Three qubits on a chain with YY coupling, and one mode with anisotropic coupling

With Pauli matrices X, Y, Z and an untruncated oscillator a, in units of a's quantum,
H = 0.5(Z₁ + Z₂ + Z₃) + 0.25(Y₁Y₂ + Y₂Y₃) + a†a + [(X₁ − X₃ + 0.5i(Y₁ − Y₃))a† + h.c.].
Bound the ground energy E from below, by sums of squares and by constraints on the ground state's moments.

Bounds are rounded outwards (lower ones down, upper ones up). Gaps and percentages come from the printed numbers, unless stated otherwise.

H is real and commutes with Z₁Z₂Z₃(−1)^(a†a) and the relabelling (3 → 1, 1 → 3, a → −a). A Ritz state with up to 20 quanta gives E ≤ −4.68499, which is S ≈ 3.12 below the uncoupled level at −1.562. Dropping the square A†A with A = X₁ − X₃ + 0.5i(Y₁ − Y₃) + a leaves −2.5 + 1.5(Z₁ + Z₃) + 0.5Z₂ + 0.25(Y₁Y₂ + Y₂Y₃) + 2X₁X₃ + 0.5Y₁Y₃, so E ≥ −6.3805, a gap of 0.54 S.

Any other squares A†A may be dropped too, if what remains acts on the qubits alone. Letting A combine a, a† and qubit operators of the same symmetry gives −4.9696, closing 83% of that gap. Further terms in A, the best pair first, with the runners-up in brackets:
X₁X₃a and X₁X₃a†: −4.9293, 86% closed (in their place, the pair with X₁Z₂X₃a would reach about −4.9303 and that with Z₁Z₂Z₃a −4.9472).
(X₁X₂a + X₂X₃a) and (X₁X₂a† + X₂X₃a†): −4.9193, 86% closed (in their place, the pair with (Y₁Y₂Z₃a + Z₁Y₂Y₃a) would reach about −4.9193 and that with Y₁Y₃a −4.9278).

Pruned and rounded, such a certificate is H = R + Σ Qᵢⱼvᵢ†vⱼ, with Q positive semidefinite and given by its lower triangle:
v = (X₁ − X₃, i(Y₁ − Y₃), X₁Z₃ − Z₁X₃, i(Y₁Z₃ − Z₁Y₃), i(X₁X₂Y₃ − Y₁X₂X₃), a, a†),
Q = [1.022; −0.188, 0.37; 0.058, −0.251, 0.177; −0.011, 0.004, −0.002, 0.001; 0.054, −0.019, 0.01, −0.001, 0.004; 0.645, 0.198, −0.191, −0.005, 0.025, 0.707; 0.355, −0.302, 0.191, −0.005, 0.025, 0, 0.293].
Expanding reproduces H's terms with oscillators, here up to adjoints and relabelling:
X₁a: 0.645 + 0.355 = 1
iY₁a: −0.198 − 0.302 = −0.5
a†a: 0.707 + 0.293 = 1
X₁Z₃a: −0.191 + 0.191 = 0
iY₁Z₃a: 0.005 − 0.005 = 0
iX₁X₂Y₃a: −0.025 + 0.025 = 0
What remains is R = −3.441 − 0.004(Z₁ + Z₃) + 0.5Z₂ − 0.058(X₁X₂ + X₂X₃) + 0.25(Y₁Y₂ + Y₂Y₃) + 1.042X₁X₃ + 1.05Y₁Y₃ − 1.04Z₁Z₃ − 0.11(X₁X₂Z₃ + Z₁X₂X₃), whose lowest eigenvalue gives E ≥ −4.993. This short version closes 82% of the first gap.

Allowing every A that is linear in the oscillator is the same as minimizing ⟨H⟩ over moments of degree 2 with all ⟨A†A⟩ ≥ 0, and gives −4.7018. An eigenstate also has ⟨[H, O]⟩ = 0, which that optimum violates. Of the most violated cases, these four gain most, with shares from unrounded bounds:
[H, X₁Z₂Z₃a] = −Z₂Z₃ + 0.5(X₁Z₂X₃ + Z₁Z₂Z₃) + iX₁Z₂Y₃ − X₁Z₂Z₃a + iY₁Z₂Z₃a − X₁Z₂X₃a² + X₁Z₂X₃a†a − Z₁Z₂Z₃a² + Z₁Z₂Z₃a†a + 2i(X₁Z₂Y₃a² + X₁Z₂Y₃a†a) has the mean 0.24. Imposed alone, it closes under 1% of what is left.
[H, X₁Z₃a] = −Z₃ + 0.5(X₁X₃ + Z₁Z₃) + iX₁Y₃ − X₁Z₃a + iY₁Z₃a + 0.5i(X₁Y₂X₃a − Z₁Y₂Z₃a) − X₁X₃a² + X₁X₃a†a − Z₁Z₃a² + Z₁Z₃a†a + 2i(X₁Y₃a² + X₁Y₃a†a) has the mean −0.24. Imposed alone, it closes under 1% of what is left.
[H, iY₁a] = 0.5 − Z₁ + iY₁X₃ − 0.5Y₁Y₃ + X₁a − iY₁a − 2(Z₁a² + Z₁a†a) has the mean 0.27. Imposed alone, it closes under 1% of what is left.
[H, iY₁Z₂a] = 0.5Z₂ − Z₁Z₂ + iY₁Z₂X₃ − 0.5Y₁Z₂Y₃ − 0.5X₂a + X₁Z₂a − iY₁Z₂a − 0.5Y₁X₂Y₃a − 2(Z₁Z₂a² + Z₁Z₂a†a) has the mean −0.27. Imposed alone, it closes under 1% of what is left.
A ground state has ⟨O†[H, O]⟩ ≥ 0 as well, since O cannot lower its energy. One case limits the fourth moment:
O = a²: ⟨2(X₁a†²a − X₃a†²a) + i(Y₁a†²a − Y₃a†²a) + 2a†²a²⟩ ≤ 0.

In the table O runs over the products whose commutator fits the degree, and ⟨Oᵢ†[H, Oⱼ]⟩ is a positive matrix. A row keeps the bound from a subset of its constraints if that came out higher.
constraints | moments | lower bound | gap/S | time
degree 2: squares | 59 | −4.7018 | 0.0054 | 10 ms
and [H, O] | 59 | −4.7011 | 0.0052 | 20 ms
and O†[H, O] | 59 | −4.6987 | 0.0044 | 0.1 s
degree 4: squares alone | 137 | −4.7018 | 0.0054 | 70 ms
and O†[H, O] for O = a² | 137 | −4.7017 | 0.0054 | 50 ms
and [H, O] | 137 | −4.6908 | 0.0019 | 60 ms
and O†[H, O] | 137 | −4.6908* | 0.0019 | 2 s
*Proved, but the solver was too inaccurate to tell whether these constraints give more.
Squares of degree 4 alone gain nothing, as their quartic terms cannot cancel. The solver's residuals are bounded with the ground state's ‖aᵏψ‖ ≤ 3ᵏ, which follows from taking those powers for O.

With ⟨H⟩ held below the Ritz bound, the sixth row encloses these moments of the equal mixture of ground states:
moment | first row's optimum (uncertified) | proved
⟨Z₁⟩ | −0.176 | [−0.18, −0.16]
⟨Z₂⟩ | −0.996 | [−1.00, −0.98]
⟨Y₁Y₂⟩ | −0.058 | [−0.059, −0.056]
⟨X₁a⟩ | −1.875 | [−1.91, −1.84]
⟨iY₁a⟩ | 0.101 | [0.086, 0.097]
⟨a²⟩ | 3.648 | [3.60, 3.72]
⟨a†a⟩ | 3.702 | [3.59, 3.81]